Levels of the one-dimensional well e^(−√(x² + 1)), from integrals of the potential

On the whole line, H = −d²/dx² − g v(x), with v = e^(−√(x² + 1)). Write its levels as −κ², with κ₁ > κ₂ > …. Bound κ₁ for g = 0.25, 0.8, 1.9, 3, 6 and 15, using only integrals of v and its derivatives. Relative errors are in brackets.

Bounds are rounded outwards (lower ones down, upper ones up). Percentages come from the printed numbers.

The Faddeev–Zakharov trace identities say that Σκ = I₁ + m₀, Σκ³ = I₃ − 3m₂, Σκ⁵ = I₅ + 5m₄ and Σκ⁷ = I₇ − 7m₆. The I are the Korteweg–de Vries integrals below, and mₙ = −∫₀^∞ kⁿ ln|t(k)| dk/π, where t is the transmission amplitude. Since |t| ≤ 1, the mₙ are moments of a positive measure, and dropping them gives bounds that alternate in direction.

Here v′ = −x e^(−√(1 + x²))/√(1 + x²) and v″ = (x²√(1 + x²) − 1)e^(−√(1 + x²))/(1 + x²)^(3/2). Over the whole line, and enclosed in interval arithmetic,
∫v ≈ 1.2038145
∫v² ≈ 0.2797318
∫v³ ≈ 0.08031286
∫v⁴ ≈ 0.02496700
∫v′² ≈ 0.085490579
∫vv′² ≈ 0.01861639
∫v″² ≈ 0.1154454

I₁ = (1/4)∫gv ≈ 0.3009536g
I₃ = (3/16)∫g²v² ≈ 0.05244971g²
I₅ = (5/32)∫(g³v³ − g²v′²/2) ≈ 0.01254888g³ − 0.006678951g²
I₇ = (35/256)∫(g⁴v⁴ − 2g³vv′² + g²v″²/5) ≈ 0.003413457g⁴ − 0.005090419g³ + 0.003156710g²

For g ≤ 1.9 there is exactly one level: I₁ > 0 requires one, a wall at x = 0 removes at most one, and a validated node count finds none on either side of it. So κ₁ lies above I₁ and I₅^(1/5) (if I₅ > 0), and below I₃^(1/3) and I₇^(1/7). Cauchy–Schwarz does better: m₂² ≤ m₀m₄ raises the lower bound, and m₄² ≤ m₂m₆ lowers the upper one. Errors are measured from the middle of the node count's interval.
- g = 0.25: the four integrals are about 0.0752384, 0.00327811, −0.000221358 and 0.000131090. So κ₁ is above 0.075 (39%), and below 0.149 (21%) and 0.279 (126%). Cauchy–Schwarz leaves 0.090 (27%) to 0.141 (14%), and node counting gives 0.1234 < κ₁ < 0.1235.
- g = 0.8: the four integrals are about 0.240763, 0.0335678, 0.00215050 and 0.000812152. So κ₁ is above 0.240 (23%) and 0.292 (6.3%), and below 0.323 (3.6%) and 0.362 (16%). Cauchy–Schwarz leaves 0.301 (3.4%) to 0.3167 (1.6%), and node counting gives 0.31165 < κ₁ < 0.31166.
- g = 1.9: the four integrals are about 0.571812, 0.189343, 0.0619618 and 0.0209651. So κ₁ is above 0.5718 (0.37%) and 0.57335 (0.097%), and below 0.57423 (0.056%) and 0.5758 (0.33%). Cauchy–Schwarz leaves 0.57358 (0.057%) to 0.573995 (0.015%), and node counting gives 0.5739082 < κ₁ < 0.5739083.

With any number of levels, κ₁³ ≤ I₃, κ₁⁷ ≤ I₇ and κ₁² ≥ I₅/I₃. If κ₁³ has to exceed I₃/2, then κ₁⁵ + (I₃ − κ₁³)^(5/3) ≥ I₅ is stronger.
- g = 3: the four integrals are about 0.902861, 0.472047, 0.278709 and 0.167459. So κ₁ is below 0.7787 (0.54%) and 0.77470 (0.025%), and above 0.7683 (0.80%) and 0.77434 (0.022%). As I₁ exceeds the best upper bound, there are at least two levels. Node counting gives 0.774509 < κ₁ < 0.774510, and numerically κ ≈ 0.7745 and 0.1831, whose cubes make up 99.7% of I₃.
- g = 6: the four integrals are about 1.80572, 1.88819, 2.47012 and 3.43795. So κ₁ is below 1.236 (3.7%) and 1.1930 (0.098%), and above 1.143 (4.1%) and 1.191784 (0.0040%). As I₁ exceeds the best upper bound, there are at least two levels. Node counting gives 1.191831 < κ₁ < 1.191832, and numerically κ ≈ 1.1918, 0.57957 and 0.060702, whose cubes make up 99.98% of I₃.
- g = 15: the four integrals are about 4.51430, 11.8012, 40.8497 and 156.336. So κ₁ is below 2.28 (12%) and 2.058 (1.0%), and above 1.86 (8.7%) and 1.986 (2.5%). As I₁ exceeds twice the best upper bound, there are at least three levels. Node counting gives 2.0369 < κ₁ < 2.0370, and numerically κ ≈ 2.0370, 1.4001, 0.83131 and 0.30461, whose cubes make up 99.99% of I₃.